Moment hierarchy for the spin-1/2 XXZ model on a modulated square lattice, J = (1, 0.5, 0.4), Δ = 1.5

Spins 1/2 with Pauli matrices X, Y, Z sit on an infinite square lattice with a periodic pattern of couplings. Its 2D cell has six sites (A1, A2, B, C1, C2, D), and B(−1,0) is B shifted by (−1,0) cells. Each cell's twelve bonds form three symmetry classes:
class 1, J₁ = 1: A1–B, A1–B(−1,0), A2–B, A2–B(1,0) (making one-dimensional strands)
class 2, J₂ = 0.5: A1–C1, A1–C1(−1,0), A2–C2, A2–C2(1,0) (making chains)
class 3, J₃ = 0.4: C1–D(0,−1), C1–D(−1,−1), C2–D, C2–D(−1,0) (making one-dimensional strands)
H = Σ J (XᵢXⱼ + YᵢYⱼ + Δ ZᵢZⱼ) counts each bond once, with Δ = 1.5. Bound the ground-state energy per site, e.

Bounds and proved ranges are rounded outwards (lower ends down, upper ends up). Gaps and percentages come from the printed numbers.

Let t₁, t₂, t₃ be the means of ⟨XX + YY⟩ over each class and z₁, z₂, z₃ those of ⟨ZZ⟩ over each class. Then e = (2/3)t₁ + (1/3)t₂ + (4/15)t₃ + z₁ + 0.5 z₂ + 0.4 z₃. Averaged over spin rotations about z, a bond has ⟨XX⟩ = ⟨YY⟩ = t/2. Squares give a first bound. Products are symmetrized, so that anticommuting strings cancel, and a string outside H is bounded by ±1.
Call A1 site 0 and B, B(−1,0), C1, C1(−1,0) sites 1 to 4, with T₁ = X₀X₁+X₀X₂+Y₀Y₁+Y₀Y₂, T₂ = X₀X₃+X₀X₄+Y₀Y₃+Y₀Y₄, T₃ = Z₀Z₁+Z₀Z₂ and T₄ = Z₀Z₃+Z₀Z₄. For V = 5.1 + 0.6 T₁ + 0.5 T₂ + T₃ + 0.8 T₄,
  0 ≤ V² = 26.01 + 6.12 T₁ + 5.1 T₂ + 10.2 T₃ + 8.16 T₄ + 0.36 T₁² + 0.6 T₁T₂ + 1.2 T₁T₃ + 0.96 T₁T₄ + 0.25 T₂² + T₂T₃ + 0.8 T₂T₄ + T₃² + 1.6 T₃T₄ + 0.64 T₄².
On average T₁ = 2t₁, T₂ = 2t₂, T₃ = 2z₁, T₄ = 2z₂, T₁² ≤ 8 − 4z₁, T₁T₂ ≤ 8, T₁T₃ = −2t₁, T₁T₄ = 0, T₂² ≤ 8 − 4z₂, T₂T₃ = 0, T₂T₄ = −2t₂, T₃² ≤ 4, T₃T₄ ≤ 4 and T₄² ≤ 4, so 9.84 t₁ + 8.6 t₂ + 18.96 z₁ + 15.32 z₂ ≥ −48.65.
Call B site 0 and A1, A2, A1(1,0), A2(−1,0) sites 1 to 4, with T₁ = X₀X₁+X₀X₂+X₀X₃+X₀X₄+Y₀Y₁+Y₀Y₂+Y₀Y₃+Y₀Y₄ and T₂ = Z₀Z₁+Z₀Z₂+Z₀Z₃+Z₀Z₄. For V = 6.5 + 0.7 T₁ + T₂,
  0 ≤ V² = 42.25 + 9.1 T₁ + 13T₂ + 0.49 T₁² + 1.4 T₁T₂ + T₂².
On average T₁ = 4t₁, T₂ = 4z₁, T₁² ≤ 32 − 8z₁, T₁T₂ = −4t₁ and T₂² ≤ 16, so 30.8 t₁ + 48.08 z₁ ≥ −73.93.
Call C1 site 0 and A1, A1(1,0), D(0,−1), D(−1,−1) sites 1 to 4, with T₁ = X₀X₁+X₀X₂+Y₀Y₁+Y₀Y₂, T₂ = X₀X₃+X₀X₄+Y₀Y₃+Y₀Y₄, T₃ = Z₀Z₁+Z₀Z₂ and T₄ = Z₀Z₃+Z₀Z₄. For V = 5.1 + 0.5 T₁ + 0.6 T₂ + 0.8 T₃ + T₄,
  0 ≤ V² = 26.01 + 5.1 T₁ + 6.12 T₂ + 8.16 T₃ + 10.2 T₄ + 0.25 T₁² + 0.6 T₁T₂ + 0.8 T₁T₃ + T₁T₄ + 0.36 T₂² + 0.96 T₂T₃ + 1.2 T₂T₄ + 0.64 T₃² + 1.6 T₃T₄ + T₄².
On average T₁ = 2t₂, T₂ = 2t₃, T₃ = 2z₂, T₄ = 2z₃, T₁² ≤ 8 − 4z₂, T₁T₂ ≤ 8, T₁T₃ = −2t₂, T₁T₄ = 0, T₂² ≤ 8 − 4z₃, T₂T₃ = 0, T₂T₄ = −2t₃, T₃² ≤ 4, T₃T₄ ≤ 4 and T₄² ≤ 4, so 8.6 t₂ + 9.84 t₃ + 15.32 z₂ + 18.96 z₃ ≥ −48.65.
Multiplying by 0.01154, 0.01625 and 0.0211 and adding gives e ≥ −2.7893 + R, with the remainder R = 0.05262 t₁ + 0.05263 t₂ + 0.05905 t₃ − 0.0001 z₁ − 0.00005 z₂ − 0.00006 z₃ (rounded away from zero). Since t₁ ≥ −2, t₂ ≥ −2, t₃ ≥ −2, z₁ ≤ 1, z₂ ≤ 1 and z₃ ≤ 1, R ≥ −0.32881. So e ≥ −3.1182.

Any state bounds e from above. These repeat a unit along the given cell vectors, perhaps with commuting or disjoint gates on top, so that interval arithmetic can evaluate them on the infinite lattice.
optimized unit | repeated by | e ≤
six unentangled spins | (1,0) (0,1) | −1.9 + 10⁻⁶
six spins with 12 commuting gates exp(−iθSᶻSᶻ), one a bond, in local axes | (1,0) (0,1) | −2.1647
one 16-site and one 2-site cluster | (3,0) (0,1) | −2.1130
one 16-site and one 2-site cluster joined by three 4-site and one 3-site gate | (3,0) (0,1) | −2.1777

The matrix ⟨P†Q⟩ over any list of operators is positive semidefinite in every state. A ground state averaged over symmetries keeps its energy, so entries can be equated under translations and 4 point operations, and many vanish or coincide by spin symmetries and time reversal. Optimizing over the remaining entries, or moments, is a semidefinite program, whose dual certificate is verified in interval arithmetic. Lists are centred on A1, B, C1 and D, with 1 included, and reach is the sum of an operator's sites' distances from the centre, in bonds. For example, with A1, B, C1, B(−1,0) as sites 0 to 3, the matrix's real part includes
P \ Q | X₀ | X₁ | X₂ | iZ₀Y₂ | iZ₀Y₃
X₀ | 1 | (1/2)t₁ | (1/2)t₂ | (1/2)t₂ | (1/2)t₁
X₁ | (1/2)t₁ | 1 | ⟨X₁X₂⟩ | 0 | 0
X₂ | (1/2)t₂ | ⟨X₁X₂⟩ | 1 | −z₂ | 0
iZ₀Y₂ | (1/2)t₂ | 0 | −z₂ | 1 | ⟨Y₂Y₃⟩
iZ₀Y₃ | (1/2)t₁ | 0 | 0 | ⟨Y₂Y₃⟩ | 1

rung | operators added (how many at each centre) | moments | e ≥ | relative gap to −2.1777 | seconds
1 | X, Y, Z to reach 1 (15+15+15+15); H's own bond strings to reach 1 (12+12+12+12) | 30 | −2.4497 | 12% | <0.1
2 | X, Y, Z to reach 2 (39+39+39+39) | 88 | −2.4497 | 12% | <0.1
3 | other Pauli strings on bonds to reach 1 (24+24+24+24) | 88 | −2.3084 | 6.0% | <0.1
4 | products of spins two steps apart to reach 2 (126+126+126+126) | 733 | −2.2664 | 4.1% | 0.6
5 | three-spin products to reach 2 (162+162+162+162) | 733 | −2.2516 | 3.4% | 0.6
6 | X, Y, Z to reach 3 (75+75+75+75); H's own bond strings to reach 3 (48+48+48+48); other Pauli strings on bonds to reach 3 (96+96+96+96); three-spin products to reach 3 (486+486+486+486) | 4004 | −2.2152 | 1.7% | 24
Three-spin products live on connected triples.

Starting from rung 5's −2.2516, each group of operators is either dropped or extended by one shell, and the extensions' gains were used to choose rung 6:
operators | e ≥ if dropped | next reach (how many) | moments | e ≥ if extended
X, Y, Z | −2.2516 | 3 (75+75+75+75) | 2007 | −2.2372
H's own bond strings | −2.2516 | 3 (48+48+48+48) | 1516 | −2.2463
other Pauli strings on bonds | −2.2516 | 3 (96+96+96+96) | 1669 | −2.2305
products of spins two steps apart | −2.2949 | not run | – | –
three-spin products | −2.2664 | 3 (486+486+486+486) | 2380 | −2.2170
Dropping products of spins two steps apart costs most, 0.0433 or 59% of that rung's gap. Of the extensions that were run, that of three-spin products gains most, 0.0346 or 47% of that rung's gap. Adding other Pauli strings on bonds gained 0.1413 at first, but none of that is lost by dropping them now.

Rung 6 raises the −3.1182 worked out above to −2.2152, with a separate certificate that isn't printed. So −2.2152 ≤ e ≤ −2.1777, which is 0.2777 to 0.3152 below the unentangled state's −1.9. Quantum Monte Carlo on 1056 sites at temperature 1/10 gives an uncertified −2.1906 ± 0.0004, 66% of the way from the lower bound to the upper. Minimizing and maximizing a mean under rung 5 and e ≤ −2.1777 bounds it too.
symmetry-averaged mean | rung 6, uncertified | best trial state | proved range
t₁ | −0.577 | −0.509 | −0.947 to −0.296
t₂ | −0.464 | −0.328 | −0.923 to −0.105
t₃ | −0.513 | −0.367 | not run
z₁ | −0.800 | −0.840 | not run
z₂ | −0.812 | −0.865 | not run
z₃ | −0.832 | −0.895 | −0.974 to −0.460
XX on A1–A1(1,0) (2 steps) | 0.082 | not run | −0.031 to 0.309
XX on A1–A2(−1,0) (2 steps) | 0.094 | not run | −0.055 to 0.326
XX on A1–C2 (3 steps) | −0.070 | not run | −0.402 to 0.259
XX on A1–B(1,0) (3 steps) | −0.066 | not run | not run
XX on A1–D(−1,0) (4 steps) | 0.070 | not run | not run

At other values of Δ, rung 5 and a state with commuting gates, its repeating unit and angles chosen afresh for each row, give these bounds, beside some of the rung's uncertified means:
Δ | e ≥ | e ≤ | relative gap | z₁ | z₂ | z₃ | XX on A1–A1(1,0)
0 | −1.4501 | −1.3706 | 5.8% | −0.22 | −0.19 | −0.21 | 0.49
0.5 | −1.6091 | −1.4862 | 8.3% | −0.30 | −0.28 | −0.29 | 0.44
1 | −1.8360 | −1.6284 | 13% | −0.49 | −0.47 | −0.49 | 0.30
2 | −2.7819 | −2.7396 | 1.5% | −0.88 | −0.89 | −0.90 | 0.05
2.5 | −3.3590 | −3.3349 | 0.72% | −0.93 | −0.93 | −0.94 | 0.03
3.5 | −4.5664 | −4.5556 | 0.24% | −0.96 | −0.97 | −0.97 | 0.01